Density-matrix bounds for HPF as F–P–H bends, (5e, 5o)

The model geometry is Cs, with these bond lengths in Å: P–F 1.62; P–H 1.44. Angle: H–P–F 96°. From there the angle F–P–H is set to θ = 75°, 90°, 105°, 120°, 135°, 150°, 165° and 180°. At each point H is the Coulomb Hamiltonian of 5 electrons in the 5 natural orbitals of a ²A″ CASSCF/cc-pVDZ solution, with 10 inner orbitals (8 a′, 2 a″) kept full. This finite model is defined by its integrals in double precision, and its lower bounds say nothing about the continuum.

Orbitals at 90° (Cs labels; main atomic weights):
1 (a′): σ(P–F); F 2p 68%, P 3p 24%
2 (a′): σ(P–H); H 1s 48%, P 3p 42%
3 (a″): P 3pπ
4 (a′): σ*(P–H); H 1s 46%, P 3p 38%
5 (a′): σ*(P–F); P 3p 53%, F 2p 13%, non-valence 25%

E(θ) is H's lowest doublet eigenvalue, in millihartree (mEh) from −440.739 hartree. The correlation energy will mean its depth below Φ, the high-spin determinant of these orbitals with most weight in that state. How do the lower bounds hold up along this path, and what do they prove about its shape?

Energy bounds are rounded outwards (lower ones down, upper ones up). The gaps and percentages that follow come from the printed numbers, and are rounded up where marked ≤.

⟨H⟩ is linear in the one- and two-electron density matrices (the moments), so its minimum under conditions that every state obeys is a lower bound, here certified in interval arithmetic. The minimizing moments are called the optimum. With annihilators a, occupations n = a†a and their total N, ⟨B†B⟩ ≥ 0 for any linear combination B of monomials aa (D), a†a† (Q) or a†a (G). For aaa (T1) or a†aa (T2), the three-electron terms cancel in ⟨B†B + BB†⟩ ≥ 0. With S_z = S = 1/2, the sum rules are ⟨X(N↑ − 3)⟩ = ⟨X(N↓ − 2)⟩ = ⟨XS₊⟩ = 0 for X = 1 or a†a.

Full CI gives the trial state Ψ (²A″), which is numerically exact, so the gaps below are the lower bounds' own slack.
θ | natural occupations | weight of Φ | correlation energy | E ≤
75° | 1.98 1.97 1.00 0.03 0.02 | 0.97 | 38.8 | −18.823
90° | 1.98 1.97 1.00 0.03 0.02 | 0.98 | 37.1 | −37.242
105° | 1.98 1.98 1.00 0.03 0.02 | 0.98 | 37.1 | −35.946
120° | 1.98 1.97 1.00 0.03 0.02 | 0.98 | 38.7 | −19.552
135° | 1.98 1.97 1.00 0.04 0.02 | 0.97 | 41.5 | 9.207
150° | 1.97 1.96 1.00 0.05 0.02 | 0.96 | 45.5 | 48.659
165° | 1.97 1.94 1.00 0.07 0.02 | 0.95 | 51.0 | 97.782
180° | 1.99 1.32 1.00 0.68 0.01 | 0.60 | 70.2 | 130.279
At 180°, Φ is a poor reference. It may lie well above the Hartree–Fock determinant, which would make the relative gaps there look smaller.

Lower bounds, with each gap as a share of the correlation energy:
θ | DQ | DQG | DQG+T1 | DQG+T1+T2
75° | −38.00 (49%) | −19.333 (1.3%) | −18.842 (0.049%) | −18.824 (≤ 0.0026%)
90° | −52.43 (41%) | −37.589 (0.94%) | −37.252 (0.027%) | −37.243 (≤ 0.0027%)
105° | −49.34 (36%) | −36.208 (0.71%) | −35.953 (0.019%) | −35.947 (≤ 0.0027%)
120° | −32.44 (33%) | −19.792 (0.62%) | −19.561 (0.023%) | −19.553 (≤ 0.0026%)
135° | −3.72 (31%) | 8.956 (0.60%) | 9.193 (0.034%) | 9.206 (≤ 0.0025%)
150° | 35.74 (28%) | 48.367 (0.64%) | 48.634 (0.055%) | 48.658 (≤ 0.0022%)
165° | 85.30 (24%) | 97.400 (0.75%) | 97.738 (0.086%) | 97.781 (≤ 0.0020%)
180° | 90.6 (57%) | 128.992 (1.8%) | 129.933 (0.49%) | 130.278 (≤ 0.0015%)
mean seconds | 0.06 | 0.1 | 0.2 | 1

Next is the DQG optimum, uncertified. An eigenvalue is the least value of a condition's mean square over B with coefficients of norm 1 (– if above −10⁻⁵).
θ | DQG gap | largest difference from Ψ's occupations | T1 eigenvalue | T2 eigenvalue | gap closed by T1
75° | 0.510 | 0.0006 | −0.0014 | −0.0023 | 96%
90° | 0.347 | 0.0005 | −0.00094 | −0.0015 | 97%
105° | 0.262 | 0.0003 | −0.00065 | −0.00098 | 97%
120° | 0.240 | 0.0002 | −0.00052 | −0.00085 | 96%
135° | 0.251 | 0.0004 | −0.00055 | −0.00083 | 94%
150° | 0.292 | 0.0006 | −0.00072 | −0.00091 | 91%
165° | 0.382 | 0.0011 | −0.0011 | −0.0013 | 88%
180° | 1.287 | 0.0044 | −0.0029 | −0.0042 | 73%

At 90°, Ψ has the leading weights |22100⟩ 0.978, |20120⟩ 0.0094, |02102⟩ 0.0063 (digits are occupations of that point's natural orbitals, in order). The DQG optimum violates T2, for example on orbitals 1 [σ(P–F)], 2 [σ(P–H)], 4 [σ*(P–H)] and 5 [σ*(P–F)]. Take B₁ = a†₅↑a₄↓a₁↓, B₂ = a†₄↑a₅↓a₁↓ and B₃ = a†₅↑a₅↓a₂↓ (braces are anticommutators).
rounded mean of | Ψ | DQG
{B₁†, B₁} = n₁↓n₄↓(1−n₅↑) + (1−n₁↓)(1−n₄↓)n₅↑ = n₅↑ + n₁↓n₄↓ − n₁↓n₅↑ − n₄↓n₅↑ | 0.01701 | 0.01632
{B₂†, B₂} = n₁↓(1−n₄↑)n₅↓ + (1−n₁↓)n₄↑(1−n₅↓) | 0.00170 | 0.00217
{B₃†, B₃} = n₂↓(1−n₅↑)n₅↓ + (1−n₂↓)n₅↑(1−n₅↓) | 0.00130 | 0.00090
{B₁†, B₂} = −[n₁↓ + (1−n₁↓)]a†₄↑a†₄↓a₅↓a₅↑ = −a†₄↑a†₄↓a₅↓a₅↑ | −0.00171 | −0.00330
{B₁†, B₃} = [(1−n₅↑) + n₅↑]a†₁↓a†₄↓a₅↓a₂↓ = a†₁↓a†₄↓a₅↓a₂↓ | −0.00020 | 0.00090
{B₂†, B₃} = −[n₅↓ + (1−n₅↓)]a†₁↓a†₅↑a₄↑a₂↓ = −a†₁↓a†₅↑a₄↑a₂↓ | 0.00141 | 0.00148
For B = B₁ + 3B₂ − 4B₃, the last column gives ⟨B†B + BB†⟩ = 0.01632 + 9×0.00217 + 16×0.00090 − 6×0.00330 − 8×0.00090 − 24×0.00148 = −0.01227, against 0.01061 in Ψ. Alone, this 3×3 block gives E ≥ −37.574, closing 4.3% of the gap.

That optimum also violates T1, for example on orbitals 1 [σ(P–F)], 2 [σ(P–H)], 4 [σ*(P–H)] and 5 [σ*(P–F)]. Take B₁ = a₅↑a₄↑a₁↓ and B₂ = a₅↑a₄↑a₂↓.
rounded mean of | Ψ | DQG
{B₁†, B₁} = n₁↓n₄↑n₅↑ + (1−n₁↓)(1−n₄↑)(1−n₅↑) = 1 − n₁↓ − n₄↑ − n₅↑ + n₁↓n₄↑ + n₁↓n₅↑ + n₄↑n₅↑ | 0.00003 | −0.00001
{B₂†, B₂} = n₂↓n₄↑n₅↑ + (1−n₂↓)(1−n₄↑)(1−n₅↑) | 0.00023 | −0.00009
{B₁†, B₂} = [n₄↑n₅↑ − (1−n₄↑)(1−n₅↑)]a†₁↓a₂↓ = −(1 − n₄↑ − n₅↑)a†₁↓a₂↓ | −0.00004 | −0.00030
The last column's −0.00009 for B₂ is already impossible, and the cross term makes it worse. For B = B₁ + B₂, ⟨B†B + BB†⟩ = −0.00001 − 0.00009 − 2×0.00030 = −0.00070, against 0.00018 in Ψ. Alone, this 2×2 block gives E ≥ −37.586, closing 0.9% of the gap.

At 180°, where the DQG gap is largest in mEh, Ψ has the leading weights |22100⟩ 0.596, |20120⟩ 0.280, |21110⟩ 0.116. The DQG optimum violates T1, for example on orbitals 1 [σ(P–F)], 4 [P 3pπ] and 5 [partly outer]. For B = a₅↑a₄↑a₁↓, {B†, B} = n₁↓n₄↑n₅↑ + (1−n₁↓)(1−n₄↑)(1−n₅↑) = 1 − n₁↓ − n₄↑ − n₅↑ + n₁↓n₄↑ + n₁↓n₅↑ + n₄↑n₅↑ has the mean 0.0002 in Ψ, but −0.0008 in that optimum. Alone, this inequality gives E ≥ 129.005, closing 1.0% of the gap.

That optimum also violates T2, for example on orbitals 1 [σ(P–F)], 2 [σ*(P–F, P–H)] and 3 [P 3pπ]. Take B₁ = a†₂↑a₃↓a₁↓ and B₂ = a†₁↑a₃↓a₁↓.
rounded mean of | Ψ | DQG
{B₁†, B₁} = n₁↓(1−n₂↑)n₃↓ + (1−n₁↓)n₂↑(1−n₃↓) = n₂↑ − n₁↓n₂↑ + n₁↓n₃↓ − n₂↑n₃↓ | 0.0035 | 0.0013
{B₂†, B₂} = (1−n₁↑)n₁↓n₃↓ + n₁↑(1−n₁↓)(1−n₃↓) | 0.0010 | −0.0002
{B₁†, B₂} = −[n₁↓n₃↓ − (1−n₁↓)(1−n₃↓)]a†₁↑a₂↑ = (1 − n₁↓ − n₃↓)a†₁↑a₂↑ | −0.0015 | −0.0012
The last column's −0.0002 for B₂ is already impossible, and the cross term makes it worse. For B = B₁ + B₂, ⟨B†B + BB†⟩ = 0.0013 − 0.0002 − 2×0.0012 = −0.0013, against 0.0015 in Ψ. Alone, this 2×2 block gives E ≥ 129.001, closing 0.7% of the gap.

One point's lower bound and another's upper bound enclose E(180°) − E(90°), which the trial energies put at 167.521.
conditions | at least | at most | width over that
DQG | 128.992 − (−37.242) = 166.234 | 130.279 − (−37.589) = 167.868 | 0.98%
DQG+T1 | 129.933 − (−37.242) = 167.175 | 130.279 − (−37.252) = 167.531 | 0.21%
DQG+T1+T2 | 130.278 − (−37.242) = 167.52 | 130.279 − (−37.243) = 167.522 | 0.0012%
DQG proves that 90° is the lowest of these points in this orbital space, whereas DQ cannot rule out 75° or 105°.